Weighted clusters for the SU(3) Heisenberg model on the J₁–J₂ pyrochlore lattice, J = (1, 1)

SU(3) spins, each with three colours, sit on the infinite J₁–J₂ pyrochlore lattice. Its 3D cell has four sites (A1 to A4), and A2(0,0,1) is A2 shifted by (0,0,1) cells. Each cell's 36 bonds form two symmetry classes:
class 1, J₁ = 1: A1–A2, A1–A2(0,0,1), A1–A3, A1–A3(1,0,0), A1–A4, A1–A4(0,1,0), A2–A3(1,0,0), A2–A3(0,0,−1), A2–A4(0,1,0), A2–A4(0,0,−1), A3–A4, A3–A4(−1,1,0) (first neighbours, making a connected net)
class 2, J₂ = 1: A1–A2(−1,0,0), A1–A2(0,−1,0), A1–A2(1,0,1), A1–A2(0,1,1), A1–A3(0,1,0), A1–A3(0,0,−1), A1–A3(1,−1,0), A1–A3(1,0,1), A1–A4(1,0,0), A1–A4(0,0,−1), A1–A4(−1,1,0), A1–A4(0,1,1), A2–A3, A2–A3(0,1,0), A2–A3(1,0,−1), A2–A3(1,−1,−1), A2–A4, A2–A4(1,0,0), A2–A4(0,1,−1), A2–A4(−1,1,−1), A3–A4(−1,0,0), A3–A4(0,1,0), A3–A4(−1,0,−1), A3–A4(0,1,1) (second neighbours, making a connected net)
H = Σ J Pᵢⱼ counts each bond once. Pᵢⱼ swaps two sites' colours. Bound the ground-state energy per site, e.

Bounds are rounded outwards (lower ones down, upper ones up), and a tiny safety margin can shift even round values. Gaps and percentages come from the printed numbers.

Let p₁, p₂ be the means of ⟨P⟩ over each class. Then e = 3p₁ + 6p₂. The contents of Young diagrams with at most three rows show 6p₁ + 12p₂ ≥ −2 on an 18-arm star. Multiplying by 0.5 gives e ≥ −1.0000.

Any state bounds e from above. These repeat a unit along the given cell vectors, perhaps with commuting or disjoint gates on top, so that interval arithmetic can evaluate them on the infinite lattice.
optimized unit | repeated by | e ≤
four unentangled spins | (1,0,0) (0,1,0) (0,0,1) | 1 + 10⁻⁶
two 10-site clusters | (1,0,2) (1,−1,−1) (0,2,1) | 0.7888
two 10-site clusters joined by six 3-site and one 2-site gate | (1,0,2) (1,−1,−1) (0,2,1) | 0.7199

For Anderson's cluster bound, spread one cell's total couplings, 12 for p₁ and 24 for p₂, over the matching terms in a cluster, to make an operator W. Averaged over its symmetry copies, ⟨W⟩ = 4e in the ground state, so e ≥ λ/4 for its lowest eigenvalue λ. The weights can be tuned, and other terms added with weights that cancel over equivalent places, since neither changes that average. These are five of 38 clusters tried with tuned weights, each the best trade-off of bound and simplicity in its size range, except III, picked as a weaker contrast:
I, a tetrahedron with one of its 37 neighbours: A1, A2, A3, A4, A1(0,0,1)
II, a tetrahedron with three of its 37 neighbours: A1, A2, A3, A4, A1(0,0,1), A2(−1,0,0), A2(0,−1,0)
III, A1 with six of its 18 neighbours: A1, A2, A3, A4, A2(0,0,1), A3(1,0,0), A4(0,1,0)
IV, a class-1 triangle with six of its 31 neighbours: A1, A2, A4(0,1,0), A3, A3(0,1,0), A3(0,0,−1), A1(1,0,0), A4(1,0,0), A2(1,0,1)
V, a square with seven of its 43 neighbours: A1, A2, A1(1,0,0), A2(1,0,1), A3(1,0,0), A4(1,0,0), A4(0,1,0), A1(0,0,−1), A2(1,0,0), A2(0,0,1), A1(1,0,1)

The table has certified lower bounds on e, with the number of free weights in brackets. The gap is from a row's best bound to the best trial state's energy, relative to 2.2801, that state's depth below the infinite-temperature energy 3.
cluster | sites | bonds by class | equal weights | tuned weights | added pair terms | added three-site terms | gap | seconds
I | 5 | 4+4 | −3.7501 | −3.3256 (3) | none free | −3.3256 (4) | 177% | 0.1
II | 7 | 6+8 | −2.8650 | −2.4185 (6) | −2.4136 (7) | −2.2431 (14) | 130% | 0.5
III | 7 | 12+6 | −4.2604 | −3.6510 (1) | none free | −3.6395 (2) | 191% | 0.3
IV | 9 | 9+12 | −2.4203 | −2.0144 (3) | none free | −1.8419 (7) | 112% | 1
V | 11 | 16+16 | −2.6861 | −1.7341 (8) | −1.7330 (10) | not run | 108% | 11
On V, tuned weights close 28% of the gap from −2.6861 and added pair terms 0.032%. The 5 sites of I beat the 7 of III by 0.3139.

Number the sites of V from 1 to 11. Each row's terms share its weight evenly.
for | terms | equal weight | mean in a ground state of that W | tuned weight
p₁ | 1–2, 3–4 | 1.5 | −0.159 | −0.01
p₁ | 1–5, 2–5, 3–5, 4–5 | 3 | 0.105 | 5.653
p₁ | 1–7, 2–7, 3–6, 4–6 | 3 | −0.130 | 1.588
p₁ | 1–10, 2–8, 3–9, 4–11 | 3 | 0.049 | 0.451
p₁ | 5–6, 5–7 | 1.5 | 0.707 | 4.318
p₂ | 1–4, 2–3 | 3 | −0.669 | 0.443
p₂ | 1–6, 2–6, 3–7, 4–7 | 6 | −0.563 | 4.224
p₂ | 5–8, 5–9, 5–10, 5–11 | 6 | −0.450 | 10.611
p₂ | 6–9, 6–11, 7–8, 7–10 | 6 | −0.169 | 7.806
p₂ | 8–9, 10–11 | 3 | −0.845 | 0.916
Equal weights let p₂ be −0.845 on 8–9 but −0.169 on the equivalent 6–9. Tuning gives these two terms the weights 0.46 and 2.0, and both means become −0.421 in a mixture of the tuned W's lowest states. For the Young diagrams [4,4,3], [5,4,2], [6,3,2], [5,3,3], [5,5,1], W's lowest levels are −6.9365, −6.9362, −6.9361, −6.9234, −6.7574, and no other sector goes below the least of them. With these rounded weights, interval Cholesky factorization proves W ≥ −6.9365, so e ≥ −1.7342. The table's −1.7341 comes from a separate certificate, with the weights tuned to seven decimals.

That optimum still tells apart operators that the lattice makes equivalent. Added terms equalize the set below.
added terms | mean beforehand | weight
P on 1–3, 2–4 | 0.433 | 0.084
P on 1–8, 2–10, 3–11, 4–9 | 0.338 | −0.113
P on 6–7 | 0.353 | 0.029
The ten earlier weights are now 0.049, 5.7, 1.545, 0.334, 4.372, 0.39, 4.062, 10.806, 7.81, 0.932. With this rounding, W ≥ −6.9319, so e ≥ −1.7330, a gain of 0.0012.

No cluster here improves on the −1.0000 worked out above. So −1.0000 ≤ e ≤ 0.7199, which is 0.2801 to 2.0000 below the unentangled state's 1.
uncertified mean | optimum of cluster V | best trial state | difference × coefficient in e
p₁ | 0.2739 | 0.0419 | −0.6960
p₂ | −0.4258 | 0.0990 | 3.1488
The last column adds up to 2.4528, which differs from cluster V's gap of 2.4529 owing to rounding.

Retuning cluster IV, without added terms, at other values of J₂ gives these bounds, beside its uncertified means:
J₂ | e ≥ | p₁ | p₂
0.25 | −1.1219 | −0.50 | 0.26
0.5 | −1.1198 | −0.14 | −0.24
0.75 | −1.5424 | −0.06 | −0.31
1.25 | −2.5044 | −0.004 | −0.33
1.5 | −3.0151 | 0.05 | −0.35
2 | −4.1964 | 0.28 | −0.42
Used as a trial state at another J₂, the original ground state has energy e + (6p₂)(J₂ − 1), which can't be below that row's bound. Since e ≤ 0.7199, J₂ = 2 gives p₂ ≥ (−4.1964 − 0.7199)/6 ≥ −0.820 and J₂ = 0.25 gives p₂ ≤ (−1.1219 − 0.7199)/(−4.5) ≤ 0.410.